A Delsarte–Yudin test of the axes through an eigenspace embedding of the affine polar graph VO⁺(4, 2) as a ground state of exp(−2r)/r on ℝP⁵

N = 16 undirected axes in ℝ⁶ act as classical particles. Two at an angle θ have the distance r = sin θ. The energy E sums exp(−2r)/r over all 120 pairs, and E₀ is its minimum. The candidate is the axes through the vertices of the affine polar graph VO⁺(4, 2), which is distance-regular with intersection array {9, 4; 1, 6}, projected on the eigenspace −3 of its adjacency matrix and normalized.

Bounds are rounded outwards (lower ones down, upper ones up).

A vertex has 9, 6 others at graph distances 1, 2. The eigenvalue equation for the inner products t_i at distance i reads 9t₁ = −3, 1 + 4t₁ + 4t₂ = −3t₁, so they are −1/3, 1/3. Their squares sum to 8/3 over all vertices, which confirms the dimension 16/(8/3) = 6. For axes these inner products are squared.

Write exp(−2r)/r as f(t), with t = cos²θ. The zonal polynomials of ℝP⁵ are P₁ = (6t − 1)/5, P₂ = (80t² − 48t + 3)/35, P₃ = (112t³ − 120t² + 30t − 1)/21, … Decimals are calculated from unrounded values, and then rounded.
t | partners n | f | P₁ | P₂ | P₃
1/9 | 15 | 0.16093953 | −1/15 | −109/2835 | 733/15309
So E/N = ½ Σ n f = 1.2070465. The candidate's structure factors S_k = 1 + Σ n P_k are S₁ = 0, S₂ = 80/189, S₃ = 8768/5103, so it's a 1-design. Any configuration's S_k are sums of squares, and for h = Σ c_k P_k,
2E/N = 16c₀ − h(1) + Σ n (f − h) + Σ_(k≥1) c_k S_k.
A bound needs h ≤ f and c₁, c₂, … ≥ 0.

Equality needs h to touch f at the candidate's value of t, tangentially. That takes degree 1, which the design's strength covers. At t = 1/9, f = 0.16093953 and f′ = 0.26123064, so the tangent is h = 0.17545234 + 0.2176922 P₁. The slack f − h = (t − 1/9)² f⁽²⁾(ξ)/2 is nonnegative, like every derivative of f.

Hence E₀/N ≥ (16c₀ − h(1))/2 ≈ (16 × 0.17545234 − 0.39314454)/2. Both slack sums vanish exactly on the candidate, so it is a ground state, and 1.207046 ≤ E₀/N ≤ 1.207047. Newton's products have no negative coefficient on P₁, P₂, …, so the proof works for every f with nonnegative derivatives: the candidate is universally optimal in Cohn and Kumar's sense.